Bounds on the inversion barrier of GeH₃⁻

GeH₃⁻ has three equal bonds from Ge, spaced evenly about the z axis at the polar angle ∠HGez, one of them in the yz plane. The geometries, and the symmetries whose lowest states are wanted, are (each labelled in its own group):
∠HGez | Ge–H | state | configuration
56° | 1.63 Å | ¹A′ in Cs | 7a₁² 5e⁴ 8a₁²
80° | 1.55 Å | ¹A′ in Cs | 7a₁² 5e⁴ 8a₁²
90° | 1.53 Å | ¹A₁ in C₂v | 8a₁² 9a₁² 4b₁² 4b₂²

At each geometry Ĥ is the Coulomb Hamiltonian of 8 electrons (28 more are frozen) in 7 orbitals: the highest occupied orbitals of restricted Hartree–Fock in aug-cc-pVDZ, and the virtual combinations that complete the STO-3G space by largest overlap. Its rounded integrals define a finite-basis problem, not the continuum one. Bound the energy differences, in mEh, from k Lanczos steps on each Hartree–Fock (HF) determinant. Bounds are rounded outwards. Widths are taken from the printed bounds; other table entries, intermediate steps and diagnostics use unrounded values.

As exceptions, Ritz differences, bounds on differences and percentages based on them come from bounds that are already rounded. The percentage after “at least” is rounded down.

Count each spectrum from its own HF energy (−2077.050 Eh at 56°), so that the first Lanczos element is a₁ = 0. Later diagonal elements are a_k, and off-diagonal ones b_k. β is the second level rounded down, proved by an untimed Cholesky factorization of the whole matrix with its lowest state lifted. Percentages are the largest uncertified weights of excitations.
∠HGez | HF energy | states | second level | β | largest part of b₁² | b₁ | a₂ | b₂
56° | 0 | 260 | 87% 8a₁ → 6e | 367 | 27% 5e² → 6e² | 213.14 | 1166.70 | 372.30
80° | 34.67048 | 260 | 93% 8a₁ → 9a₁ | 259 | 25% 5e² → 6e² | 217.29 | 1206.79 | 375.69
90° | 46.32045 | 152 | 82% 9a₁ → 10a₁ | 478 | 13% 8a₁ 9a₁ → 10a₁ 11a₁ | 218.87 | 1222.56 | 382.81

The lowest Ritz value U is an upper bound, and Temple's U − σ²/(β − U) a lower one. Lehmann's, the best from the same moments, is the lowest level after adding the diagonal element that makes β an eigenvalue. Take k = 2. At 56°, U = 1166.70/2 − √(1166.70²/4 + 213.14²) ≈ −37.72, with the residual σ = 372.30×37.72/√(213.14² + 37.72²) = 64.88, so Temple gives −37.72 − 64.88²/404.72 ≈ −48.2. Lehmann's extra element is 367 + 372.30²/(1166.70 − 367 + 213.14²/367) = 517.1, which gives −47.0. At 90°, U = 1222.56/2 − √(1222.56²/4 + 218.87²) ≈ −38.00, with the residual σ = 382.81×38.00/√(218.87² + 38.00²) = 65.48, so Temple gives −38.00 − 65.48²/516.00 ≈ −46.4. Lehmann's extra element is 478 + 382.81²/(1222.56 − 478 + 218.87²/478) = 651.5, which gives −45.3.

To enclose the difference between 90° and 56° (uncertified, 46.19), start from that of the HF energies, add a bound on the first one's correlation energy, and subtract the opposite bound on the second's. The correlation energies shown use Lehmann's bound:
k | ms | correlation, 56° | correlation, 90° | Ritz difference (no bound) | Temple | Lehmann | width/difference
1 | 0.7 | [−123.8, 0] | [−100.3, 0] | 46.3 | [−54.0, 170.2] | [−54.0, 170.2] | 4.9
2 | 1 | [−47.0, −37.7] | [−45.3, −38.0] | 46.0 | [37.6, 56.6] | [38.7, 55.4] | 0.36
3 | 2 | [−41.2, −40.0] | [−41.02, −40.25] | 46.07 | [45.17, 47.48] | [45.30, 47.28] | 0.043
4 | 2 | [−40.56, −40.33] | [−40.64, −40.48] | 46.17 | [45.96, 46.50] | [46.01, 46.41] | 0.0087
6 | 3 | [−40.437, −40.421] | [−40.565, −40.558] | 46.18 | [46.172, 46.210] | [46.176, 46.200] | 0.00052

Against the uncertified −40.430 and −40.562, the printed upper bounds at k = 4 are off by 0.1 and 0.082, which cancel to 0.018 in their difference. In the enclosure they add, along with Lehmann's 0.13 and 0.078, to 0.39 before its own rounding. The first row to prove that 90° lies above 56° is k = 2. Correlation within this space lowers the difference by at least 0.26%.

∠HGez | largest weights (uncertified) | correlation, k = 6 | above 56° | kJ/mol | CCSD(T), kJ/mol
56° | 96% RHF and 1.1% 5e² → 6e² | [−40.437, −40.421] | 0 | 0 | 0
80° | 96% RHF | [−40.450, −40.432] | [34.641, 34.676] | [90.94, 91.05] | 90.9
90° | 97% RHF | [−40.565, −40.558] | [46.176, 46.200] | [121.23, 121.30] | 118

No other symmetry of the same spin in this space falls below these bounds. So in this model any path from 56° through the 90° geometry climbs at least 121.23 kJ/mol; other paths are not bounded. The last column, uncertified, correlates the valence electrons in all of aug-cc-pVDZ. It puts 90° 2.7% below the middle of its interval.